A particle in a wavy disc with the harmonics 3, 4 and 5

A hard wall follows (ρ cos t, ρ sin t), with ρ = 1 + 0.05 cos 3t + 0.1 cos 4t − 0.05 cos 5t. Bound the lowest eigenvalue λ of the continuum −∇² inside.

Bounds, including those on the sums u and v, are rounded outwards (lower ones down, upper ones up). Percentages come from the printed bounds.

The area is 1.0075π, so Faber–Krahn gives λ ≥ 5.740. In polar coordinates, these two sums solve −∇²ψ = k²ψ exactly, for k = 2.4 and 2.56:

u = J₀(2.4r) − 0.02 J₁(2.4r) cos θ − 0.02 J₂(2.4r) cos 2θ + 0.34 J₃(2.4r) cos 3θ + 2 J₄(2.4r) cos 4θ − 4.2 J₅(2.4r) cos 5θ − 3.1 J₆(2.4r) cos 6θ
v = J₀(2.56r) + 0.04 J₁(2.56r) cos θ + 0.09 J₂(2.56r) cos 2θ + 0.26 J₃(2.56r) cos 3θ + 1.5 J₄(2.56r) cos 4θ − 2.7 J₅(2.56r) cos 5θ − 2.1 J₆(2.56r) cos 6θ

Along the part of the wall that symmetry doesn't repeat, with each term rounded to three decimals and left out if that gives zero:

t | r | u on the wall | v on the wall
0° | 1.100 | −0.115 − 0.009 − 0.009 + 0.083 + 0.177 − 0.104 − 0.018 = 0.005 | −0.192 + 0.016 + 0.043 + 0.072 + 0.163 − 0.089 − 0.017 = −0.004
15° | 1.072 | −0.084 − 0.009 − 0.008 + 0.055 + 0.081 − 0.024 = 0.011 | −0.162 + 0.017 + 0.037 + 0.048 + 0.075 − 0.021 = −0.006
30° | 0.993 | 0.011 − 0.009 − 0.004 − 0.063 + 0.057 + 0.010 = 0.002 | −0.069 + 0.017 + 0.020 − 0.059 + 0.049 + 0.010 = −0.032
45° | 0.900 | 0.133 − 0.008 − 0.037 − 0.089 + 0.030 = 0.029 | 0.053 + 0.015 − 0.033 − 0.084 + 0.026 = −0.023
60° | 0.875 | 0.167 − 0.006 + 0.004 − 0.049 − 0.040 − 0.019 − 0.005 = 0.052 | 0.088 + 0.011 − 0.018 − 0.044 − 0.038 − 0.016 − 0.005 = −0.022
75° | 0.966 | 0.045 − 0.003 + 0.007 − 0.044 + 0.057 − 0.056 = 0.006 | −0.035 + 0.005 − 0.034 − 0.039 + 0.053 − 0.049 = −0.099
90° | 1.100 | −0.115 + 0.009 + 0.177 + 0.018 = 0.089 | −0.192 − 0.043 + 0.163 + 0.017 = −0.055
105° | 1.134 | −0.152 + 0.002 + 0.008 + 0.062 + 0.097 + 0.115 = 0.132 | −0.225 − 0.004 − 0.038 + 0.054 + 0.089 + 0.098 = −0.026
120° | 1.025 | −0.028 + 0.005 + 0.004 + 0.071 − 0.070 + 0.038 − 0.012 = 0.008 | −0.108 − 0.009 − 0.021 + 0.062 − 0.065 + 0.033 − 0.012 = −0.120
135° | 0.900 | 0.133 + 0.008 + 0.037 − 0.089 − 0.030 = 0.059 | 0.053 − 0.015 + 0.033 − 0.084 − 0.026 = −0.039
150° | 0.907 | 0.124 + 0.010 − 0.004 − 0.046 − 0.038 + 0.006 = 0.052 | 0.044 − 0.019 + 0.019 − 0.043 − 0.033 + 0.006 = −0.026
165° | 1.028 | −0.031 + 0.010 − 0.008 − 0.051 + 0.070 + 0.020 = 0.010 | −0.111 − 0.018 + 0.036 − 0.044 + 0.065 + 0.017 = −0.055
180° | 1.100 | −0.115 + 0.009 − 0.009 − 0.083 + 0.177 + 0.104 − 0.018 = 0.065 | −0.192 − 0.016 + 0.043 − 0.072 + 0.163 + 0.089 − 0.017 = −0.002

A fine grid with a bound on the second derivative proves u ≥ 0.0016 and v ≤ −0.0016 on the whole wall. As v(0) = 1, a nodal domain of v lies inside, so λ ≤ 2.56² = 6.5536. If u were negative somewhere inside, that nodal domain would have the level 2.4², and so by Faber–Krahn an area of at least 1.004π. For r ≤ 0.1, |Jₘ(x)| ≤ (x/2)ᵐ/m! gives u ≥ J₀(0.24) − 0.003 > 0. The remaining area 0.9975π is too small. So u is positive, and by Barta λ ≥ 2.4² = 5.76. Linear programs for the coefficients, which must leave a margin for the gaps in the grid, give:

highest order | lower | upper | gap/upper | time
0 | 4.44 | 7.64 | 42% | 0.2 s
1 | 4.49 | 7.55 | 41% | 0.4 s
2 | 4.60 | 7.49 | 39% | 0.4 s
4 | 5.49 | 6.76 | 19% | 0.5 s
7 | 5.85 | 6.40 | 8.6% | 0.8 s
11 | 6.00 | 6.24 | 3.8% | 1.2 s
17 | 6.080 | 6.161 | 1.3% | 1.8 s

The best lower bound, 6.080, beats Faber–Krahn by 5.9%.